The one-dimensional exponential model of Li–H

Four electrons on a continuous line repel by w(r) = exp(−r/2), in atomic units. Fixed nuclei of charges 3 and 1 at x = −2 and 2 attract each with v(x) = −3 exp(−|x + 2|/2) − exp(−|x − 2|/2). E is the lowest singlet, and E′ the lowest triplet. Nuclear repulsion is not included.

Bounds, including those on v and orbital energies, are rounded outwards (lower ones down, upper ones up). Gaps come from the printed numbers.

Cutting the line at ±18 with Neumann conditions can only lower E, and v ≥ −0.002 outside. With one, two, three or four electrons out there, their repulsion dropped and the rest bounded as below, the energy is at least −4.467 − 0.002 = −4.469, −3.755 − 2 × 0.002 = −3.759, −2.219 − 3 × 0.002 = −2.225 or −4 × 0.002 = −0.008. So a lower bound for |x| < 18 holds on the whole line, up to −4.469.

At the nuclei, v(−2) = −3 − exp(−2) = −3.135 and v(2) = −3 exp(−2) − 1 = −1.406. Inside the cuts, orbitals 1 to 6 have energies of at least −2.219, −1.312, −0.989, −0.654, −0.345, −0.165. Dropping w gives E ≥ −2 × 2.219 − 2 × 1.312 = −7.062.

A preliminary trial state gives E ≤ −4.7. Bazley's inequality w ≥ P[P(w + c)⁻¹P]⁻¹P − c holds for any projection P and shift c > 0. If P keeps the orbital products with energy under the cutoff −4.7 + 6c, all others stay at or above −4.7, and a finite matrix gives the bound. Projected singly, the pairs in the orbitals (1,1,2,2), even or odd under exchange, would trade means for harmonic means:
pair | number | ⟨w⟩ | 1/⟨1/(w + 0.02)⟩ − 0.02
(1,1) even | 1 | 0.702 | 0.638
(1,2) odd | 3 | 0.463 − 0.072 ≈ 0.391 | 0.310
(1,2) even | 1 | 0.463 + 0.072 ≈ 0.535 | 0.393
(2,2) even | 1 | 0.469 | 0.291
First order is about −7.062 + 0.702 + 3 × 0.391 + 0.535 + 0.469 ≈ −4.183. The cutoff −4.58 keeps 82 singlets and gives −4.754. The best trial state's main configurations in the first eight orbitals have these uncertified weights.
orbitals | energy | in that matrix's lowest state | in the best trial state
(1,1,2,2) | −2 × 2.219 − 2 × 1.312 = −7.062 | 0.3298 | 0.3305
(1,1,2,3) | −2 × 2.219 − 1.312 − 0.989 = −6.739 | 0.3124 | 0.3150
(1,1,2,4) | −2 × 2.219 − 1.312 − 0.654 = −6.404 | 0.2355 | 0.2288
(1,1,3,4) | −2 × 2.219 − 0.989 − 0.654 = −6.081 | 0.0306 | 0.0290
(1,1,2,6) | −2 × 2.219 − 1.312 − 0.165 = −5.915 | 0.0181 | 0.0167
(1,2,2,3) | −2.219 − 2 × 1.312 − 0.989 = −5.832 | 0.0148 | 0.0159
(1,1,2,5) | −2 × 2.219 − 1.312 − 0.345 = −6.095 | 0.0155 | 0.0140
all others | – | 0.0433 | 0.0501

Rayleigh–Ritz with walls at ±18 gives upper bounds, and gaps are relative to w's effect, 2.35.
c | cutoff | Neumann states | lower | upper | gap | time
0.02 | −4.58 | 82 | −4.754 | −4.707 | 2.0% | 0.13 s
0.15 | −3.8 | 254 | −4.731 | −4.712 | 0.81% | 0.25 s
0.3 | −2.9 | 735 | −4.7221 | −4.7132 | 0.38% | 0.73 s
So −4.7221 ≤ E ≤ −4.7132. Removing electrons in turn (the least spin is lowest, by Lieb–Mattis) leaves [Li–H]⁺ in [−4.4647, −4.4616], costing 0.2485 to 0.2605, then [Li–H]²⁺ in [−3.75475, −3.75450], costing 0.70685 to 0.71020, then [Li–H]³⁺ in [−2.21815, −2.21812], costing 1.53635 to 1.53663.

The same method encloses the other state.
state | bound without w (inside the cuts) | main orbitals and weight | lower | upper | minus E
lowest triplet | −6.739 | (1,1,2,3), 61% | −4.6411 | −4.6319 | [0.0721, 0.0902]

Moving the two nuclei gives:
distance | nuclear repulsion | that plus E | E′ − E
3 | 3w(3) = 0.6694 | [−4.3275, −4.3185] | [0.1289, 0.1529]
3.5 | 3w(3.5) = 0.5213 | [−4.3266, −4.3177] | [0.0970, 0.1209]
4 | 3w(4) = 0.40601 | [−4.3161, −4.3071] | [0.0721, 0.0902]
4.5 | 3w(4.5) = 0.3162 | [−4.308, −4.293] | [0.041, 0.072]
5.5 | 3w(5.5) = 0.1918 | [−4.286, −4.270] | [0.007, 0.039]